Barta bounds for the 5gφ level of ClC²²⁺ at R = 0.4

An electron in ℝ³ has H = −½Δ − 17/r_A − 6/r_B in atomic units, with A and B fixed 0.4 apart. With ξ = (r_A+r_B)/0.4 and η = (r_B−r_A)/0.4, 5gφ is ρ³e^(3iφ)f(ξ)g(η), in cylindrical ρ and φ, where f has no node and g has one node. We enclose its energy E without any integral.

Bounds are rounded outwards (lower ones down, upper ones up). Gaps come from the printed bounds.

For E = −(25/2)p², 2r_Ar_B(H−E) acts on fg as the sum of
X = −(ξ²−1)∂² − 8ξ∂ + p²(ξ²−1) − 9.2ξ and Y = −(1−η²)∂² + 8η∂ + p²(1−η²) − 4.4η.
X's lowest eigenvalue α and Y's second β grow with p and cancel at 5gφ, so α + β ≥ 0 at some p proves E ≥ −(25/2)p². Barta's inequality, applied between the nodes, keeps them within the ranges of Xf/f and Yg/g for trial functions with the right numbers of nodes. These ratios have poles unless Xf and Yg vanish at the nodes.

From below, take p = 0.92, t = (ξ−1)/(ξ+1) in [0,1), and f = (ξ+1)^(1) e^(−0.92ξ)h(t). Then Xf/f has the term (1.84×5 − 9.2)ξ = 0, and the rest is −5.84 − 4t − [t(1−t)²h″ + (4 − 3.68t − 4t²)h′]/h. Put h = exp(∫v dt) with v = 0.45. That makes the rest
−7.64 − 2.5465t + 2.205t² − 0.2025t³,
whose turning and end values are −7.6400 at t = 0, −8.4198 at 0.63 and −8.1840 at 1. So α ≥ −8.420.
Put g = (η−0.11)exp(∫v dη) with v = ℓ + (η−0.11)(0.06), where ℓ ≈ 0.4454 has the least degree that makes Yg vanish at 0.11. Then Yg/g = 0.8464 − 4.4η − 0.8464η² − (1−η²)(0.2525 + 0.0527η + 0.0036η²) + 8η(0.4388 + 0.06η) − (−7.9780 − 0.8908η − 0.12η²), the last bracket coming from differentiating the factor (η−0.11). That is
8.5718 − 0.0516η + 0.0025η² + 0.0527η³ + 0.0036η⁴,
whose turning and end values are 8.5769 at η = −1, 8.5928 at −0.61, 8.5533 at 0.54 and 8.5791 at 1. So β ≥ 8.553, α + β ≥ 0.133, and E ≥ −(25/2)(0.92)² ≥ −10.580. Here and below, coefficients are shown rounded, but each step and value uses the exact ones.

From above, take p = 0.9, and f = (ξ+1)^(1.11) e^(−0.9ξ)h(t). Then Xf/f has the term (1.8×5.11 − 9.2)ξ ≤ −0.002, and the rest is −6.438 − 4.562t − [t(1−t)²h″ + (4 − 3.38t − 4.22t²)h′]/h. Put h = exp(∫v dt) with v = 0.6. That makes the rest
−8.838 − 2.894t + 3.252t² − 0.36t³,
whose turning and end values are −8.838 at t = 0, −9.518 at 0.48 and −8.840 at 1. Adding the ξ term's −0.002, α ≤ −8.84.
Put g = (η−0.11)exp(∫v dη) with v = ℓ + (η−0.11)(0.06), where ℓ ≈ 0.445 has the least degree that makes Yg vanish at 0.11. Then Yg/g = 0.81 − 4.4η − 0.81η² − (1−η²)(0.253 + 0.053η + 0.004η²) + 8η(0.439 + 0.06η) − (−7.978 − 0.891η − 0.12η²)
= 8.535 − 0.052η + 0.039η² + 0.053η³ + 0.004η⁴,
whose turning and end values are 8.577 at η = −1, 8.577 at −0.92, 8.524 at 0.37 and 8.579 at 1. So β ≤ 8.58, α + β ≤ −0.26, and E ≤ −(25/2)(0.9)² ≤ −10.12.

At p = 0.92, α's floor −8.420 becomes −9.84 without the coefficient 0.45. At p = 0.92, β's floor 8.553 becomes 6.48 with the node 0.11 at 0.06, 6.59 with the node 0.11 at 0.16 and 8.04 without the coefficient 0.06. Without (ξ+1)^(1), Xf/f would fall like −1.84ξ and give no bound.

Tuning p, the nodes and the polynomials in the two exponents, of the listed degrees in t and η, gives these bounds on E. It starts from a fit to the finite-difference results below. The slack is how far the floors lie under α and β at the true p.
degrees | lower | upper | gap/(−E) | slack under α, β | time
0, 1 | −11.4 | −8.6 | 27% | 1, 0.5 | 30 ms
0, 2 | −11.2 | −8.7 | 24% | 1, 0.01 | 50 ms
1, 3 | −10.52 | −10.26 | 2.5% | 0.02, 7×10⁻⁵ | 80 ms
1, 4 | −10.52 | −10.26 | 2.5% | 0.02, 1×10⁻⁵ | 90 ms
2, 5 | −10.5046 | −10.5004 | 0.040% | 0.003, <10⁻⁶ | 90 ms
3, 7 | −10.50341 | −10.50292 | 0.0047% | 8×10⁻⁵, <10⁻⁶ | 0.1 s
4, 9 | −10.503379 | −10.503360 | 0.00018% | 1×10⁻⁵, <10⁻⁶ | 0.2 s

Finite differences, uncertified, give E ≈ −10.5034 and α = −β ≈ −8.569, with g vanishing at η ≈ 0.111.